An organic radical with 6 nuclei, in a field

An electron spin 1/2 has H = 200 Sᶻ + Σ A S·I (model values, MHz) with 2 × ¹³C (I = 1/2, A = 24) and 4 × ¹³C (I = 1/2, A = −30). Bound the lowest energy E at M = Sᶻ + Σ Iᶻ = 1/2 and 3/2.

Bounds are rounded outwards (lower ones down, upper ones up), and the pieces' minima and the coefficients in Hψ/ψ are rounded down. Gains and percentages come from the printed bounds.

A star of bonds has no sign problem, so by Perron–Frobenius each group's total spin K is maximal in the lowest state, K = (1, 2). Give each a piece A S·K + βSᶻ − μm, with m = Sᶻ + Kᶻ. These sum to H − μM if Σβ = 200 + μ, and then E ≥ μM + the sum of their minima. Their lower Breit–Rabi levels are −A/4 − μm − ½√(A²(K+½)² + 2Aβm + β²), or AK/2 ± β/2 − μm in the stretched states m = ±(K+½). With μ = 0, β = (200, 0) gives E ≥ −113.350 − 30.000 = −143.35 at every M.

Barta's bound is E ≥ min Hψ/ψ for any ψ > 0, with the off-diagonal elements made negative. View a group as 2K qubits with n up, and take ψ = Π zⁿ. To the diagonal energy, flip-flops add −Σ|A|z(2K − n)/2 with the electron up, and −Σ|A|n/(2z) with it down.

M = 1/2. The basis state Sᶻ = −1/2, Kᶻ = (1, 0) gives E ≤ −(200 + 24×1)/2 = −112. With μ = 13 the minima are:
  A = 24, β = 64, at m = 1/2: −6 − 6.5 − ½√(36² + 1536 + 64²) ≥ −54.118
  A = −30, β = 149, at m = −1/2: 7.5 + 6.5 − ½√(75² + 4470 + 149²) ≥ −75.856
So E ≥ −54.118 − 75.856 + 6.5 = −123.474. With z = (4.7, 5.5), Hψ/ψ is at least:
  electron up, Σn = 3: −324.8 + 68.4n₁ + 67.5n₂, least at (0, 3): −122.3
  electron down, Σn = 4: −118 − 14.554n₁ + 12.272n₂, least at (2, 2): −122.564
So E ≥ −122.564 by Barta. Diagonalizing 6 states certifies [−119.1076, −119.1075], with ⟨Kᶻ⟩ ≈ (0.98, −0.01).

M = 3/2. The basis state Sᶻ = −1/2, Kᶻ = (1, 1) gives E ≤ −(200 + 24×1 − 30×1)/2 = −97. With μ = 16 the minima are:
  A = 24, β = 55, at m = 1/2: −6 − 8 − ½√(36² + 1320 + 55²) ≥ −51.554
  A = −30, β = 161, at m = 1/2: 7.5 − 8 − ½√(75² − 4830 + 161²) ≥ −82.226
So E ≥ −51.554 − 82.226 + 24 = −109.78. With z = (6.86, 7.29), Hψ/ψ is at least:
  electron up, Σn = 4: −484.04 + 94.32n₁ + 94.35n₂, least at (2, 2): −106.7
  electron down, Σn = 5: −118 − 13.75n₁ + 12.942n₂, least at (2, 3): −106.674
So E ≥ −106.7 by Barta. Diagonalizing 5 states certifies [−104.9895, −104.9894], with ⟨Kᶻ⟩ ≈ (0.98, 0.98).

Each bound's distance from the upper end of E's enclosure, relative to that end's gain below the basis state. The last two bounds optimize a log ψ that is quadratic in the n's:
M | gain | pieces | Barta | quadratic, lower | quadratic, upper
1/2 | 7.1075 | 61% | 49% | −119.40 (4.1%) | −119.1068 (<0.01%)
3/2 | 7.9894 | 60% | 21% | −104.9895 (<0.01%) | −104.9894 (<0.01%)